Quantum Max Cut on a graph with 7 vertices and 12 edges

On 7 qubits, hᵢⱼ = (1 − SWAPᵢⱼ)/2 projects on a singlet. Bound the top eigenvalue λ of Σ hᵢⱼ over the 12 edges 1–2, 2–3, 2–5, 2–6, 3–4, 3–5, 3–6, 4–5, 4–6, 5–6, 5–7, 6–7.

Bounds are rounded outwards (lower ones down, upper ones up). Percentages come from the printed bounds, and the share of λ that the matching achieves is rounded down.

Any state's score bounds λ from below. A maximum cut, {1,3,5,6} | {2,4,7}, misses 3–5, 3–6, 5–6, and scores 9/2 as a product state. Singlets on the matching 2–6, 3–4, 5–7 leave 1/4 on the other edges, and score 3 + 9/4 = 5.25.

From above, a star of d edges has Σh ≤ (d+1)/2, so the positive parts of 2⟨h⟩ − 1 form a fractional matching. Its dual, yᵢ + yⱼ ≥ 1 with y = 1 on {2} and 1/2 on {3…7} (0 elsewhere), gives λ ≤ (12 + 3.5)/2 = 7.75.

Squares of Hermitian operators are nonnegative, and expand by h² = h and {hᵢⱼ, hᵢₖ} = (hᵢⱼ + hᵢₖ − hⱼₖ)/2. Images are under (5 6).
  (7 − 4h₁₂ − 3h₂₃ − 2(h₂₅ + h₂₆))² = 49 − 26h₁₂ − 21h₂₃ − 15(h₂₅ + h₂₆) − 6h₁₃ − 4(h₁₅ + h₁₆) − 3(h₃₅ + h₃₆) − 2h₅₆, weight 11
  (10 − 3h₂₅ − 4h₃₅ − 5(h₄₅ + h₅₇) − 6h₅₆)² = 100 − 21h₂₅ − 26h₃₅ − 30(h₄₅ + h₅₇) − 33h₅₆ − 6h₂₃ − 7.5(h₂₄ + h₂₇) − 9h₂₆ − 10(h₃₄ + h₃₇) − 12h₃₆ − 15(h₄₆ + h₆₇) − 12.5h₄₇, weight 4, 2 images
  (3 − 2(h₃₄ + h₃₅ + h₄₅))² = 9 − 6(h₃₄ + h₃₅ + h₄₅), weight 17, 2 images
  (3 − 2(h₅₆ + h₅₇ + h₆₇))² = 9 − 6(h₅₆ + h₅₇ + h₆₇), weight 17
The weighted sum is ≥ 0, with constant 11×49 + 2×4×100 + 2×17×9 + 17×9 = 1798. Dropping non-edges, each coefficient of −h should reach 285:
  1–2: 11×26 = 286
  2–3: 11×21 + 2×4×6 = 279, short by 6
  2–5, 2–6: 11×15 + 4×21 + 4×9 = 285
  3–4: 2×4×10 + 2×17×6 = 284, short by 1
  3–5, 3–6: 11×3 + 4×26 + 4×12 + 17×6 = 287
  4–5, 4–6: 4×30 + 4×15 + 17×6 = 282, short by 3 each
  5–6: 11×2 + 2×4×33 + 17×6 = 388
  5–7, 6–7: 4×30 + 4×15 + 17×6 = 282, short by 3 each
Since h ≤ 1, λ ≤ (1798 + 19)/285 < 6.3755.

Diagonalization certifies 5.99225 ≤ λ ≤ 5.99226. Measured from the lower end, the stars are 29% off and these squares 6.4%. At level k of a hierarchy, a semidefinite program finds the best sum of squares of degree-k polynomials in Paulis or swaps:
  Pauli level 1 (16 moments): λ ≤ 7.8751, 31% off
  swap level 1 (81 moments): λ ≤ 6.0615, 1.2% off
  Pauli level 2 (81 moments): λ ≤ 6.0213, 0.48% off
  swap level 2 (141 moments, 0.7 s): λ ≤ 5.99226, <0.001% off

Uncertified ⟨h⟩ at swap level 1 (in brackets, the top eigenstate), for one edge of each symmetry class: 0.79 (0.76) on 1–2, 0.50 (0.54) on 2–3, 0.47 (0.48) on 2–5, 0.41 (0.41) on 3–4, 0.33 (0.26) on 3–5, 0.64 (0.69) on 4–5, 0.02 (0.00) on 5–6, 0.72 (0.72) on 5–7. The relaxation puts 7.591 on the 21 pairs within {1…7}, where a total spin ≥ 1/2 allows (7 − 1)(7 + 3)/8 = 7.5. That constraint alone gives 6.0473, closing 21% of the gap.

Total spin 7/2 scores 0. For each lower total spin S, the top eigenvalue, and its bound from swap level 1 with ⟨hS²⟩ = S(S+1)⟨h⟩ imposed:
  S = 5/2, irrep [6,1], dimension 7 − 1 = 6: 3.085; bound 3.085
  S = 3/2, irrep [5,2], dimension 21 − 7 = 14: 5.137; bound 5.146
  S = 1/2, irrep [4,3], dimension 35 − 21 = 14: 5.992; bound 6.027
Only S = 1/2 has a bound reaching λ.

By the printed squares alone, the matching achieves 5.25/6.3755 ≥ 82.3% of λ.